A one-dimensional cluster A₂B₂ with contact forces

The real line holds two bosons A of mass 5 and two bosons B of mass 9. H = Σpᵢ²/2mᵢ + Σgᵢⱼδ(xᵢ − xⱼ) over six pairs (ħ = 1), where g(AA) = 2, g(AB) = −2 and g(BB) = −1. Is A₂B₂ stable, and where is the bottom E of its spectrum?

Decimal bounds, including those on the margin of stability, are rounded outwards (lower ones down, upper ones up). Percentages come from the printed bounds.

A pair of reduced mass μ has the cusp exp(−κ|x|), with κ = −μg: κ(AA) = −2 × 5/2 = −5, κ(AB) = 2 × 45/14 = 45/7 and κ(BB) = 1 × 9/2 = 9/2. So AB is bound at −½ × 45/7 × 2 = −45/7 and B₂ is bound at −½ × 9/2 × 1 = −9/4.

Hall–Post: the internal kinetic energy is the sum of the pairs' relative ones with weights (mᵢ + mⱼ)/28, and each weight divides that pair's energy. Dropping the AA repulsion leaves E ≥ −4 × (45/7)/(1/2) − (9/4)/(9/14) = −769/14 ≥ −54.9286.

Barta: E is at least the least Hψ/ψ of any positive ψ. The product ψ of the six cusps cancels every δ, and decays in each gap at the rate a = Σκ of the pairs spanning it. With vᵢ = −∂ᵢ ln ψ/mᵢ, the four orderings up to reflection have
ordering | a | v | Hψ/ψ = −Σ½mv² | probability
AABB | 55/7, 180/7, 243/14 | −11/7, −25/7, 13/14, 27/14 | −605/98 − 3125/98 − 1521/392 − 6561/392 = −1643/28 | 0.1709
ABAB | 55/7, 173/14, 243/14 | −11/7, −1/2, −1, 27/14 | −605/98 − 9/8 − 5/2 − 6561/392 = −743/28 | 0.3557
ABBA | 55/7, 173/14, 55/7 | −11/7, −1/2, 1/2, 11/7 | −605/98 − 9/8 − 9/8 − 605/98 = −2861/196 | 0.3929
BAAB | 243/14, 173/14, 243/14 | −27/14, 1, −1, 27/14 | −6561/392 − 5/2 − 5/2 − 6561/392 = −7541/196 | 0.0805
The least value, in AABB, proves E ≥ −1643/28 ≥ −58.6786. The probabilities go as 1/Πa, halved for ABBA and BAAB with no separate mirror image, and averaging with their unrounded values gives E ≤ −28.3005.

The v need not be a gradient. Squaring ∂ᵢ + mᵢvᵢ proves E ≥ −max Σ½mv² whenever the separation speeds of two neighbours, before and after their exchange, add up to at least −2g: −4 for AA, 4 for AB and 2 for BB. The optimum rounds to this, with v reversed and negated in mirror images.
ordering | v | Σ½mv²
AABB | −0.77, −2.77, 0.49, 1.49 | 31.7354
ABAB | −2.08, −0.81, −0.07, 2 | 31.7807
ABBA | −2.43, −0.5, 0.5, 2.43 | 31.7745
BAAB | −1.73, 1, −1, 1.73 | 31.9361
In ABAB, for instance, AB has 1.27 + 2.73 = 4 with BAAB, BA has 0.74 + 3.26 = 4 with AABB and AB has 2.07 + 1.93 = 4 with ABBA. Hence E ≥ −31.9361.

For an upper bound, let the rate in a gap depend freely on the two groups that it separates: a = 9.7 for A–AB₂, 16.8 for B–A₂B, 23.1 for A₂–B₂ and 14.8 for AB–AB.
ordering | probability | v | Σ½mv² | contacts Σga
AABB | 0.2292 | −1.94, −2.68, 0.7, 28/15 | 45.25 | 19.4 − 46.2 − 16.8 = −43.6
ABAB | 0.3577 | −1.94, −17/30, −0.4, 28/15 | 26.93 | −19.4 − 29.6 − 33.6 = −82.6
ABBA | 0.3098 | −1.94, −17/30, 17/30, 1.94 | 21.71 | −19.4 − 14.8 − 19.4 = −53.6
BAAB | 0.1033 | −28/15, 0.4, −0.4, 28/15 | 32.16 | −33.6 + 29.6 − 33.6 = −37.6
The unrounded entries give E ≤ −29.9772, and sums of 3, 8 and 24 such functions, with identical particles told apart and then symmetrized, give −30.2956, −30.4995 and −30.5996 (1.4 s).

Against E ≤ −30.5996, relative gaps are 80% for Hall–Post, 92% for Barta and 3.9% for the unrounded v, whose bound is −31.7814 (10 ms). Dropping the AA repulsion lowers that to −39.871. Uncertified, the optimum's multipliers (and the trial state) give probability 0.326 (0.364) to ABAB, 0.241 (0.278) to ABBA and 0.324 (0.263) to AABB, the trial state's three likeliest orderings, while ⟨δ⟩ is 2.41 (3.38) for AA, 7.50 (7.44) for AB and 8.35 (8.43) for BB.

The same bound on the fragments gives thresholds of at least −19.9777 for A + AB₂, −90/7 for AB + AB, at least −10.4729 for B + A₂B and −9/4 for A₂ + B₂. So A₂B₂ is stable, by at least 10.6219, or about 35% of |E|.